Cutting a C₁₄H₁₄ non-Kekulé diradical with one hexagon into fragments: lower bounds in the Hubbard model

The molecule is C₁₄H₁₄, with the SMILES [CH2]C=Cc1ccc(C([CH2])=C)cc1C=C. Its 14 carbons, numbered in that order, have one π orbital each, and the 14 bonds are 1–2–…–9, 11–12–13–14, 4–12, 7–11 and 8–10. The Hamiltonian is H = −t Σ hᵢⱼ + U Σ nᵢ↑nᵢ↓, where hᵢⱼ = Σσ (c†ᵢσ cⱼσ + h.c.) hops along a bond. Here t = 1 and U = 4, so energies are in units of t.

We bound E₀, the lowest energy of this finite lattice model with 14 π electrons, using interacting pieces of at most six atoms.

Bounds are rounded outwards (lower ones down, upper ones up), unless marked “about”. Gaps and percentages come from the printed numbers.

From above, the best determinant found, with Sᶻ = 1, gives −6.476 and a matrix-product state of bond dimension 200 gives E₀ ≤ −7.880, with a hopping energy of −13.4. For a lower bound, put xᵢ = nᵢ − 1 and qᵢ = xᵢ²/2. Since Σxᵢ = 0, the on-site terms equal 4Σqᵢ. If H is cut into pieces, E₀ is at least the sum of their lowest eigenvalues, each taken over all electron numbers N and spins S (Anderson's bound).

Start with the hexagons with linking pieces. A linking piece is a bond that those rings miss, with its neighbours if that makes at most six. Each term is shared equally among those of the five pieces that contain it.

piece | how many | N, S | energy ≥
−h₁₂ − (1/2)(h₂₃ + h₃₄) + 4q₁ + 2(q₂ + q₃) + q₄ | 1 | 4, 0 | −1.616
−(1/2)(h₂₃ + h₃₄ + h₄₅) − (1/3)h₄,₁₂ + 2(q₂ + q₃ + q₅) + q₄ + (4/3)q₁₂ | 1 | 5, 1/2 | −1.190
−(1/2)(h₄₅ + h₆₇ + h₇,₁₁ + h₁₁,₁₂) − (1/3)h₄,₁₂ − h₅₆ + q₄ + 2(q₅ + q₆ + q₇) + (4/3)(q₁₁ + q₁₂) | 1 | 6, 0 | −2.611
−(1/3)h₄,₁₂ − (1/2)h₁₁,₁₂ − (h₁₂,₁₃ + h₁₃,₁₄) + q₄ + (4/3)(q₁₁ + q₁₂) + 4(q₁₃ + q₁₄) | 1 | 5, 1/2 | −1.913
−(1/2)(h₆₇ + h₇,₁₁) − (h₇₈ + h₈₉ + h₈,₁₀) + 2(q₆ + q₇) + 4(q₈ + q₉ + q₁₀) + (4/3)q₁₁ | 1 | 6, 0 | −2.316

So E₀ ≥ −1.616 − 1.190 − 2.611 − 1.913 − 2.316 = −9.646. The pieces' ground states disagree: ⟨h₂₃⟩ is 0.49 in {1, 2, 3, 4} but 1.31 in {2, 3, 4, 5, 12} (the symmetry-averaged trial state has 0.90), and ⟨q₁₂⟩ is 0.042 in {2, 3, 4, 5, 12} but 0.156 in {4, 11, 12, 13, 14} (the trial state has 0.126). Moving a little of a term to the piece where it contributes the higher energy raises the sum.

The next table tunes the shares, then adds a free-electron piece that spans the whole graph (its minimum is −Σ|one-electron levels|), and then lets overlapping pieces trade terms Sᵢ·Sⱼ, xᵢxⱼ and longer hops that cancel in the sum. A piece that lies inside a larger one is dropped.

pieces | how many | atoms in each | equal | tuned | free piece | trades | gap/hopping energy | seconds
bonds | 14 | 2 | −17.50 | −17.31 | −13.58 | −13.58 | 43% | 2.4
stars (an atom and its neighbours) | 10 | 3–4 | −10.46 | −9.10 | −9.10 | −9.02 | 8.5% | 3.8
connected triples | 18 | 3 | −11.70 | −10.53 | −10.43 | −10.35 | 18% | 4.5
hexagons with linking pieces | 5 | 4–6 | −9.65 | −8.63 | −8.63 | −8.49 | 4.6% | 13
connected sets of four | 26 | 4 | −11.78 | −8.94 | −8.94 | −8.73 | 6.3% | 21
bonds with all their neighbours | 10 | 4–6 | −10.46 | −8.71 | −8.71 | −8.51 | 4.7% | 27

For the hexagons with linking pieces, the three steps remove 58%, 0% and 8% of the equal shares' gap. Without the free piece, the tuned bonds do worse than simply dropping U, which gives about −17.05.

Here is a whole certificate on the hexagons with linking pieces, with the shares from the column “tuned” rounded. A piece's slack is its mean in the trial state less its bound.

piece | copies | N, S | energy ≥ | slack
−h₁₂ − 0.9h₂₃ − 0.2h₃₄ + 4q₁ + 4.1q₂ + 2.05q₃ − 0.2q₄ | 1 | 3, 1/2 or 5, 1/2 | −1.374 | 0.074
−0.1h₂₃ − 0.8h₃₄ − 0.6h₄₅ − 0.55h₄,₁₂ − 0.1q₂ + 1.95q₃ + 4.45q₄ + 0.3q₅ + 0.15q₁₂ | 1 | 4, 1 or 6, 1 | −1.233 | 0.232
−0.4h₄₅ + 0.05h₄,₁₂ − h₅₆ − 0.7h₆₇ − 0.65h₇,₁₁ − 0.35h₁₁,₁₂ − 0.15q₄ + 3.7q₅ + 4q₆ + 1.6q₇ + 3.1q₁₁ − 0.05q₁₂ | 1 | 6, 0 | −1.930 | 0.187
−0.5h₄,₁₂ − 0.65h₁₁,₁₂ − (h₁₂,₁₃ + h₁₃,₁₄) − 0.1q₄ + 0.85q₁₁ + 3.9q₁₂ + 4(q₁₃ + q₁₄) | 1 | 5, 1/2 | −1.990 | 0.162
−0.3h₆₇ − (h₇₈ + h₈₉ + h₈,₁₀) − 0.35h₇,₁₁ + 2.4q₇ + 4(q₈ + q₉ + q₁₀) + 0.05q₁₁ | 1 | 6, 0 | −2.129 | 0.121

So E₀ ≥ −1.374 − 1.233 − 1.930 − 1.990 − 2.129 = −8.656. The slacks add up to 0.776, which is this certificate's gap, and 30% of that lies in the piece on {2, 3, 4, 5, 12}. The best entry in the table of all the cuts gives −8.49 ≤ E₀ ≤ −7.880.